The mixture A₄B₂C in a two-dimensional trap, with Gaussian forces

Four bosons A of mass 1, two bosons B of mass 2 and one particle C of mass 1 move in ℝ², each with p²/2m + ½mx² (ħ = ω = 1). A pair at distance r has V = 0 for AA, V = −1.5 exp(−r²/4) for AB, V = exp(−r²/4) for AC, V = 0.5 exp(−r²/4) for BB and V = 2 exp(−r²/4) for BC. E is the ground-state energy.

Bounds, including those on the pairs' levels, are rounded outwards (lower ones down, upper ones up). The gap and percentages come from the printed numbers.

The total mass is 4 + 4 + 1 = 9. Post's identity makes H − 1 a sum of pair terms ½wp² + ½kr² + V, with k = mm′/9 and w = (m + m′)²/(9mm′). Bazley's projection certifies their levels.
pair | number | k | w | √(wk) | first order | level ≥
AA | 6 | 1/9 | 4/9 | 0.2222 | 0.2222 + 0 | 0.2222
AB | 8 | 2/9 | 1/2 | 0.3333 | 0.3333 − 1.0909 | −0.8495
AC | 4 | 1/9 | 4/9 | 0.2222 | 0.2222 + 0.6667 | 0.7194
BB | 1 | 4/9 | 4/9 | 0.4444 | 0.4444 + 0.4000 | 0.8361
BC | 2 | 2/9 | 1/2 | 0.3333 | 0.3333 + 1.4545 | 1.3694
So E ≥ 1 + 6 × 0.2222 − 8 × 0.8495 + 4 × 0.7194 + 0.8361 + 2 × 1.3694 = 1.9897.

The internal kinetic energy of A₄ and B₂ can be reshared, since any normalized mix of pᵢ − P/N, pⱼ − P′/N′ and two species' relative momentum is conjugate to r, with P and P′ their total momenta. A share s from N bosons of total mass M gives like pairs w = 4s/M, and n unlike pairs √w = Σ√(s(N − 1)²/Mn) + √((M + M′)²/9MM′n). A gives 0.237 (was 4/9) to AA, 0.739 (was 4/9) to AB and 0.024 (was 1/9) to AC; B gives 0.814 (was 4/9) to AB, 0.157 (was 4/9) to BB and 0.029 (was 1/9) to BC (0.52 s to optimize).
pair | w, rounded down | √(wk) | first order | level ≥
AA | 0.237 × 1 ≥ 0.23700 | 0.16228 | 0.1623 + 0 | 0.1622
AB | [√(0.739 × 9/32) + √(0.814 × 1/32) + √(1/18)]² ≥ 0.72435 | 0.4012 | 0.4012 − 1.0335 | −0.7279
AC | [√(0.024 × 9/16) + √(25/144)]² ≥ 0.28393 | 0.1776 | 0.1776 + 0.7145 | 0.6918
BB | 0.157 × 1 ≥ 0.15700 | 0.2642 | 0.2642 + 0.4353 | 0.6922
BC | [√(0.029 × 1/8) + √(25/72)]² ≥ 0.42180 | 0.3062 | 0.3062 + 1.4876 | 1.3515
Now E ≥ 1 + 6 × 0.1622 − 8 × 0.7279 + 4 × 0.6918 + 0.6922 + 2 × 1.3515 = 2.3124.

From above take exp(−½Σar²), with a = 0.13 for AA, 0.41 for AB, 0.031 for AC, 0.44 for BB and 0.053 for BC. A pair has ⟨r²⟩ = R and ⟨exp(−r²/4)⟩ = (1 + R/4)^(−1), where R is its resistance in a network of conductances a. Modes within A have stiffness 4 × 0.13 + 2 × 0.41 + 1 × 0.031 = 1.371 and within B have stiffness 4 × 0.41 + 2 × 0.44 + 1 × 0.053 = 2.573. Energies are rounded up.
pair | R | (1/2)a(1/m + 1/m′) | (1/2)kR | ⟨V⟩ | all such pairs
AA | 2/1.371 ≈ 1.459 | 0.1300 | 0.0811 | 0 | 1.2666
AB | (3/4)/1.371 + (1/2)/2.573 + 1/3.337 ≈ 1.041 | 0.3075 | 0.1157 | −1.1902 | −6.1360
AC | (3/4)/1.371 + 1/0.226682 ≈ 4.9585 | 0.0310 | 0.2755 | 0.4466 | 3.0124
BB | 2/2.573 ≈ 0.7773 | 0.2200 | 0.1728 | 0.4187 | 0.8115
BC | (1/2)/2.573 + 1/0.22548 ≈ 4.6293 | 0.0398 | 0.5144 | 0.9271 | 2.9626
With the centre of mass, E ≤ 2.9171.

So 2.3124 ≤ E ≤ 2.9171. The gap 0.6047 is 4.4% of the trial state's Σ|⟨V⟩| = 13.6, and resharing closed 35% of Post's. Gaussians of the unrounded widths overshoot the reshared levels by totals of 0.0008 for AA, 0.0104 for AB, 0.2357 for AC, 0.0003 for BB and 0.2711 for BC, leaving 0.0864 for the trial state's extra kinetic energy and rounding. Attraction wins, as E is below the free 7. Without the trap this state has internal energy −1.798 or less, so some of the atoms bind by themselves.

Changing only AB gives:
V for AB | A's share to AB | Post | reshared | upper
1.5 exp(−r²/4) | 0.222 | 18.403 | 18.508 | 19.591
−0.75 exp(−r²/4) | 0.644 | 6.868 | 7.011 | 7.582
−3 exp(−r²/4) | 0.837 | −8.224 | −7.507 | −6.855